Searching for the best lower bound from a fixed number of operators: 5 electrons in 4 orbitals of the radical [NH]OO with its O3–H5 bond stretched to 1.90 Å

The radical H₂NO₂ (SMILES [NH]OO, with its heavy atoms numbered from the left), with its O3–H5 bond stretched from 0.97 to 1.90 Å. Bond lengths in Å: N–O2 1.28. We keep 5 electrons in 4 localized ROHF/cc-pVDZ orbitals of the doublet, and freeze the other 20. Filled in the mean field: 1 = p(O3), 2 = σ(O3–H5). Half filled: 3 = π*(N–O2). Empty: 4 = σ*(O3–H5).

Let a_p and b_p remove an up and a down electron from orbital p, and E_pq = a_p†a_q + b_p†b_q. Then H = Σ h_pq E_pq + ½ Σ (pq|rs) (E_pq E_rs − δ_qr E_ps) is defined by these rounded integrals, with h_pq = h_qp and (pq|rs) = (qp|rs) = (rs|pq). Any others are set to zero. That can drop small repulsion integrals, apart from their mean field, which we add to h. With that and the rounding, this H is only a model of the active space. Energies are in millihartree.
h11 = −2632, h22 = −2315, h33 = −1294, h44 = −1859, h13 = −56, h24 = −545
(11|11) = 799, (11|22) = 543, (11|33) = 236, (11|44) = 441, (22|22) = 545, (22|33) = 200, (22|44) = 498, (33|33) = 621, (33|44) = 180, (44|44) = 540
(12|12) = 28, (13|13) = 4, (14|14) = 17, (24|24) = 196
(11|13) = 38, (11|24) = 216, (22|13) = 22, (22|24) = 92, (33|13) = −25, (33|24) = 42, (44|13) = 17, (44|24) = −19
(12|14) = 21, (12|23) = 2, (13|24) = 12

E₀ is the lowest energy of this finite-basis H for N↑ = 3 up and N↓ = 2 down electrons. Write u_p = a_p†a_p and d_p = b_p†b_p for the occupations. ⟨H⟩ is linear in the moments, the expectation values of normal-ordered products, which make up the reduced density matrices (RDMs). As H is real, we can take the state to be real, so that a product and its adjoint have the same moment. Minimizing ⟨H⟩ over all values of the moments that meet a chosen set of necessary conditions is a semidefinite program, and gives a lower bound (the variational 2-RDM method, or bootstrap).

The N-representability conditions that we impose are:
- Sum rules: ⟨(N↑ − 3)X⟩ = ⟨(N↓ − 2)X⟩ = 0, where X is 1, a_p†a_q or b_p†b_q.
- Box bounds: a product of occupations has a moment between 0 and 1, and any other moment is within ±0.5.
- ⟨A†A⟩ ≥ 0 for each single operator A that is a product of one or two creators or annihilators.
- The square O†O has ⟨O†O⟩ ≥ 0 for every real combination O of the operators in a chosen basis, so that their moment matrix ⟨A†B⟩ is positive semidefinite. It has a block for each way of changing N↑ and N↓: a†a (with b†b and 1), a†b, b†a, aa, ba, bb, a†a†, a†b†, b†b†, a, b, a† and b†. Complete blocks give the P (pair), Q (hole pair) and G (particle–hole) conditions.

This H is small enough to diagonalize, so we do that first. To make a trial state, we take the main kets of the exact lowest state, and optimize and round their amplitudes. This trial state, which we don't normalize, gives an upper bound. In its kets, pq creates the singlet pair a_p†b_q† + a_q†b_p†, pp creates a_p†b_p†, and a lone p creates a_p†.
ψ = 10|11 22 3⟩ − 4|11 44 3⟩ − |11 24 3⟩
Its energy is U ≈ −6936.068, and its correlation energy, counted from its first ket, is 76. The orbitals hold 2.00, 1.71, 1.00 and 0.29 electrons. By the gap we mean U minus the lower bound, and by a gain or loss a rise or fall of the lower bound. We also solve with complete blocks beforehand, and use that bound and E₀ to judge our progress and decide when to stop.

We start with the operators that come nearest to annihilating ψ, those whose ⟨A†A⟩ in ψ is under 0.2 times its average over all states with this number and spin:
Block a†a: a1†a2, a1†a3, a1†a4, a3†a1, a3†a2, a3†a4, u4, b1†b2, b1†b3, b1†b4, b2†b3, d3, b4†b3
Block a†b: all but a2†b1, a2†b4, a4†b1 and a4†b2
Block b†a: b1†a1, b1†a2, b1†a3, b1†a4, b2†a2, b4†a4
Block aa: a4a2
Block ba: b3a1, b3a2, b4a2, b3a3, b2a4, b3a4
Block bb: all but b2b1 and b4b1
Block a†b†: all but a2†b2†, a2†b3†, a4†b3† and a4†b4†
Block b†b†: all but b2†b3† and b3†b4†
Block a: a4
Block b: b3
Block a†: a1†, a3†
Block b†: b1†
The bound is then −7529.

We may add 7 operators, and want the smallest gap. We first choose them greedily. At each step we look for single operators or small groups that would rule out the current minimizer, and shortlist them, mainly by cheap estimates that use ψ. We try each candidate by solving again, and keep the one that raises the bound most per operator. Those that we show or work through are picked afterwards: the winner, and a sample that favours large gains and violations. Choices are made before rounding, and ties or very near ties are broken arbitrarily. Gains, losses and computed bounds follow from the rounded gaps, so a very small gain or loss shows as zero. Moments, matrix entries, weights and other diagnostics are each rounded from unrounded values, so they can disagree in the last digits, or show as zero when small. Numbers are computed in floating point unless they are called proved. Proved bounds are rounded outwards, and the windows between them come from the printed numbers, as do percentages. By the minimizer we mean the optimal moments, taken near their analytic centre if they aren't unique.

In tables, O combines the new operators, and perhaps some already in the basis, so that its square has a negative average at the minimizer.

Steps 1 and 2, showing only what we keep:
step | gap | add | O | ⟨O†O⟩ | in ψ | gain
1 | 593 | a2†b2† | a2†b2† + a4†b2† | −1.0 | 0.08 | 205
2 | 388 | a4†b4† | a2†b2† + a4†b4† | −1.0 | 0.31 | 213

The dual solution is a certificate: it writes ⟨H⟩ as the bound plus nonnegative terms, such as weighted squares. A term's slack is its value in ψ, so the slacks add up to the gap and show where the bound, or ψ, falls short. In a tight certificate, an operator's square can therefore have a large weight only if the operator nearly annihilates ψ. A certificate's split into squares isn't unique, so squares that we quote in different places can come from different splits.

Step 3. The gap is 174.7. We try 43 candidates, and show 9.
Slack in each block or other part of the certificate, leaving out any that rounds to zero: box bounds 55, single operators 24, a†a 1, a†b 1, a†b† 94.
(a) The minimizer has ⟨b1†b3⟩ = 0.39 (0.00 in ψ; coefficient −112 in ⟨H⟩, counting every term with this moment), ⟨d1⟩ = 0.52 (1.00 in ψ), ⟨u2d3⟩ = 0.48 (0.00 in ψ), ⟨d3⟩ = 0.48, ⟨u2d1⟩ = 0.52 and ⟨u2b1†b3⟩ = −0.16. For O = a2†b1 − a2†b3,
⟨O†O⟩ = [⟨d1⟩ − ⟨u2d1⟩] + [⟨d3⟩ − ⟨u2d3⟩] − 2[⟨b1†b3⟩ − ⟨u2b1†b3⟩] = 0.00 + 0.00 − 1.10 = −1.10, against 0.14 in ψ.
Adding a2†b1 gains 16.9.
(b) The minimizer has ⟨u1a2†a4⟩ = −0.49 (−0.05 in ψ; coefficient 390 in ⟨H⟩), ⟨u4⟩ = 1.00 (0.14 in ψ), ⟨u1u2⟩ = 0.51 (0.86 in ψ), ⟨u1⟩ = 0.51, ⟨u2⟩ = 1.00, ⟨u1u4⟩ = 0.51 and ⟨a2†a4⟩ = 0. For O = a1†a2† + a1†a4†,
⟨O†O⟩ = [1 − ⟨u1⟩ − ⟨u2⟩ + ⟨u1u2⟩] + [1 − ⟨u1⟩ − ⟨u4⟩ + ⟨u1u4⟩] + 2[⟨u1a2†a4⟩ − ⟨a2†a4⟩] = 0.00 + 0.00 − 0.98 = −0.98, against 0 in ψ.
Adding a1†a2† and a1†a4† gains 121.9.
Gains from other candidates: a2†a4 and u3 → 59.8; b2†b4 → 13.4; a4†b1 → 12.5; b3†a1 → 1.0; b3†a2 → 0.5; a2†b3† → 16.9; a4†b3† → 12.5.
We keep a1†a2† and a1†a4†. The new certificate has a1†a2† in the square of a1†a2† + 0.46 a1†a4†, with weight 328, and its cross terms with a1†a2† supply 302 of the coefficient 390 of ⟨u1a2†a4⟩ in ⟨H⟩.

Step 4. The gap is 52.8. We try 47 candidates, and show 13.
Slack by part: box bounds 52, a†a 1.
Terms with most slack, taking at most one from each block: 24(0.5 + ⟨a2†b3†b1a4⟩) has 12; 24(0.5 + ⟨a2†b1†b3a4⟩) has 12.
(a) The minimizer has ⟨d4b1†b3⟩ = 0.5 (0.00 in ψ; coefficient 34 in ⟨H⟩), ⟨d4⟩ = 0.13, ⟨d1d4⟩ = 0.11 and ⟨d3d4⟩ = 0.02. For O = b1†b4 + 0.9 b3†b4,
⟨O†O⟩ = [⟨d4⟩ − ⟨d1d4⟩] + 0.81[⟨d4⟩ − ⟨d3d4⟩] − 1.8⟨d4b1†b3⟩ = 0.02 + 0.09 − 0.90 = −0.79, against 0.12 in ψ.
Adding b3†b4 would constrain ⟨b1†b4†b3b2⟩ and ⟨d4b1†b3⟩, whose box-bound terms have slack 12 + 3 = 15. It gains 13.7.
(b) The minimizer has ⟨b1†b3⟩ = 0.50 (0.00 in ψ; coefficient −112 in ⟨H⟩), ⟨d1⟩ = 0.96, ⟨d3⟩ = 0.04 and ⟨d1d3⟩ = 0.00. For O = b1†b3 − 0.4 d1,
⟨O†O⟩ = [⟨d3⟩ − ⟨d1d3⟩] + 0.16⟨d1⟩ − 0.8⟨b1†b3⟩ = 0.04 + 0.15 − 0.40 = −0.21, against 0.16 in ψ.
Adding d1 gains 0.7.
(c) The minimizer has ⟨d2⟩ = 0.87, ⟨d1d2⟩ = 0.84, ⟨d2d3⟩ = 0.03 and ⟨d2b1†b3⟩ = 0.00. For O = b1†b2† − 0.9 b2†b3†,
⟨O†O⟩ = [1 − ⟨d1⟩ − ⟨d2⟩ + ⟨d1d2⟩] + 0.81[1 − ⟨d2⟩ − ⟨d3⟩ + ⟨d2d3⟩] − 1.8[⟨b1†b3⟩ − ⟨d2b1†b3⟩] = 0.01 + 0.10 − 0.90 = −0.79, against 0.12 in ψ.
Adding b2†b3† would constrain ⟨b1†b4†b3b2⟩, whose box-bound term has slack 12. It gains 13.7.
Gains from other candidates: the constant → 0.7; a2†a4, b3†b1 and b4†b2 → 37.5; a2†a4 and b4†b2 → 20.1; a4†a2, b2†b4 and b3†b1 → 38.6; b2†b1 → 13.5; a2†b1 → 11.8; b1a1 → 0.5; b2b1 → 6.6; b4b1 → 13.7; a2†b3† → 11.9.
We keep b3†b4, which moves an electron from σ*(O3–H5) to π*(N–O2). The new certificate has b3†b4 in the square of b1†b2 − 0.65 b3†b4 − 0.33 b1†b4 + 0.33 b2†b3 + …, with weight 18, and its cross terms with b3†b4 supply all of the coefficient −24 of ⟨b1†b4†b3b2⟩ in ⟨H⟩.

Steps 5 and 6, showing only what we keep:
step | gap | add | O | ⟨O†O⟩ | in ψ | gain
5 | 39.1 | a2†b1 | a4†b3 − 0.9 a2†b1 | −0.80 | 0.12 | 12.3
6 | 26.83 | a4†b3† | a2†b1† + 0.5 a4†b3† | −0.28 | 0.21 | 10.61

With 7 operators added, the bound is −6952.29 and the gap is 16.22.

Later choices can make earlier ones redundant, so we next try swaps. We take out each of the added operators in turn, try up to 20 likely others in its place, and list the best of them. For up to seven rounds we make the best swap, unless it gains very little. After the first round, a table may show only the best swap and a random sample of the others.

Swap 1. The gap is 16.22.
Terms with most slack: 24(0.5 + ⟨b1†b2†b4b3⟩) has 12.0.
take out | gap without it | put in | gap then
b3†b4 | 29.37 | b4b1 | 16.16
a2†b1 | 27.95 | a2†b3† | 15.24
a1†a2† | 130.5 | b3†b2 | 119.4
a1†a4† | 130.5 | b3†b2 | 119.4
a2†b2† | 389 | a2†b4 | 197.6
a4†b3† | 26.83 | b2b1 | 17.74
a4†b4† | 211.5 | a4†b1 | 194.1
Without a2†b1, the minimizer has ⟨a2†b3†b1a4⟩ = −0.5 (0.00 in ψ; coefficient 24 in ⟨H⟩), ⟨u2⟩ = 0.87, ⟨u4⟩ = 0.18, ⟨d1⟩ = 0.90, ⟨d3⟩ = 0.08, ⟨u2d3⟩ = 0.05 and ⟨u4d1⟩ = 0.12. For O = a4†b1† + 0.9 a2†b3†,
⟨O†O⟩ = [1 − ⟨u4⟩ − ⟨d1⟩ + ⟨u4d1⟩] + 0.81[1 − ⟨u2⟩ − ⟨d3⟩ + ⟨u2d3⟩] + 1.8⟨a2†b3†b1a4⟩ = 0.04 + 0.08 − 0.90 = −0.78, against 0.12 in ψ.
We swap a2†b1 for a2†b3†.

Swap 2. The gap is 15.24.
Slack by part: box bounds 12.0, a†a 1.1, a†b 0.3, a†b† 1.8.
take out | gap without it | put in | gap then
b3†b4 | 28.22 | b2†b1 | 14.76
a1†a2† | 130.5 | b3†b2 | 119.4
a2†b2† | 390 | a2†b4 | 230.6
a2†b3† | 27.95 | a2†b1 | 16.22
a4†b3† | 26.97 | b2b1 | 17.84
a4†b4† | 212.3 | a4†b1 | 194.4
Without b3†b4, the minimizer has ⟨b1†b4†b3b2⟩ = 0.5 (0.00 in ψ; coefficient −24 in ⟨H⟩), ⟨d1⟩ = 0.98, ⟨d3⟩ = 0.02, ⟨d1d2⟩ = 0.85 and ⟨d3d4⟩ = 0.01. For O = b4†b3 − 0.9 b2†b1,
⟨O†O⟩ = [⟨d3⟩ − ⟨d3d4⟩] + 0.81[⟨d1⟩ − ⟨d1d2⟩] − 1.8⟨b1†b4†b3b2⟩ = 0.01 + 0.11 − 0.90 = −0.78, against 0.12 in ψ.
We swap b3†b4 for b2†b1.

Swap 3. The gap is 14.76.
take out | gap without it | put in | gap then
b2†b1 | 28.22 | b4b1 | 14.89
a1†a2† | 130.7 | b2b1 | 119.7
a1†a4† | 130.7 | b2b1 | 119.7
a2†b2† | 361 | a2†b4 | 198.9
a2†b3† | 27.74 | a2†b1 | 16.19
a4†b3† | 27.08 | b2b1 | 17.60
a4†b4† | 211.3 | a4†b1 | 194.1
These swaps would gain very little, if anything, so we stop.

A greedy search favours the blocks that it has already opened. So for each block that lacks more than 4 operators at the start, we also try filling it first, and using the others only once it stops gaining. In both stages we undo any last steps that gain little per operator. These are the operators picked, with the gap after each:
Block a†a first: a4†a2 and b2†b4 → 393; a2†a4, b4†b2 and d4 → 228.7; u1 → 135.7; u3 → 83.7.
Block b†a first: b2†a4 → 552; b2†a1 → 527; b4†a1 → 514; b3†a4 → 502; b3†a2 → 490; a2†b2† → 375; a4†b4† → 170.5.
Block aa first: we find no operator or small group in it that is worth adding.
Block ba first: b4a4 → 465; b1a1 and b2a2 → 407; a2†b2† → 291.6; a4†b4† → 173.5; a1†a2† and a1†a4† → 52.2.
Block a†a† first: we end with the same operators as the greedy search.
We also try a beam search, with a tighter shortlist. It extends each basis by only its most promising candidates, and keeps the best four such bases of each size, counting those with equal gaps as one. It picks these, with the gap after each: a2†b2† → 388; a4†b4† → 174.7; a1†a2† and a1†a4† → 52.8; a4†a2, b2†b4 and b3†b1 → 14.20.

We can also work downwards, by completing blocks and then repeatedly dropping the new operators that the certificate needs least, until few enough are left:
blocks completed | new operators | gap with them all | left after pruning | gap
all | 74 | 0.336 | 1, u1, a4†a2, b2†b4, a2†b4, a4†b2, a4†b4† | 96.8
We also try completing block a†a, block b†a or block ba, but even that doesn't beat the greedy choice, so we don't prune them.

The best choice that we kept is a4†a2, b2†b4, b3†b1, a1†a2†, a1†a4†, a2†b2† and a4†b4†, with a gap of 14.20 against the greedy 16.22. It has 4 operators in common with the greedy choice.

Completing every block, which gives all of P, Q and G, would leave a gap of 0.336. Adding the T1 and T2 conditions as well, ⟨O†O + OO†⟩ ≥ 0 for every cubic O, would leave 0.320.

The sum-of-squares certificate for the conditions that we chose, rounded to rational numbers and verified in exact arithmetic, proves E₀ ≥ −6950.27. These are some of its main squares:
weight | operator | slack
652 | a1†b1† + 0.04 a2†b2† + 0.03 a2†b4† + 0.03 a4†b2† + … | 0.1
496 | a2†b2† + 0.33 a4†b4† + 0.22 a4†b2† + 0.21 a2†b4† + … | 0.3
292 | a3†b3† − 0.16 a3†b1† − 0.15 a1†b3† + … | 0.04
195 | a2†b4† + 0.93 a4†b2† − 0.2 a4†b4† + … | 0.002
63 | b2†b4 + 0.5 a4†a2 + 0.44 a1†a3 − 0.35 d3 + … | 3.4
57 | a2†b2 + 0.17 a4†b4 + 0.07 a1†b1 − 0.04 a3†b1 + … | 0.3
Since a1†b1† puts an electron into the nearly full p(O3), it nearly annihilates ψ, and its square averages to about 0 there.
To see why a2†b2† and a4†b4† go together, note that a2†b2†|11 44 3⟩ = a4†b4†|11 22 3⟩. These kets have amplitudes −4 and 10 in ψ, so they cancel in a2†b2† + 0.4 a4†b4†. Its square averages to 0 in ψ, against 0.14 for a2†b2† alone.
Since a3†b1† puts an electron into the nearly full p(O3), it nearly annihilates ψ, and its square averages to about 0 there.

With the trial state, we have proved −6950.27 ≤ E₀ ≤ −6936.06, a window of 14.21, or 19% of ψ's correlation energy. Our earlier diagonalization gave E₀ ≈ −6936.39, so the lower bound is off by 13.88 and the upper by 0.33.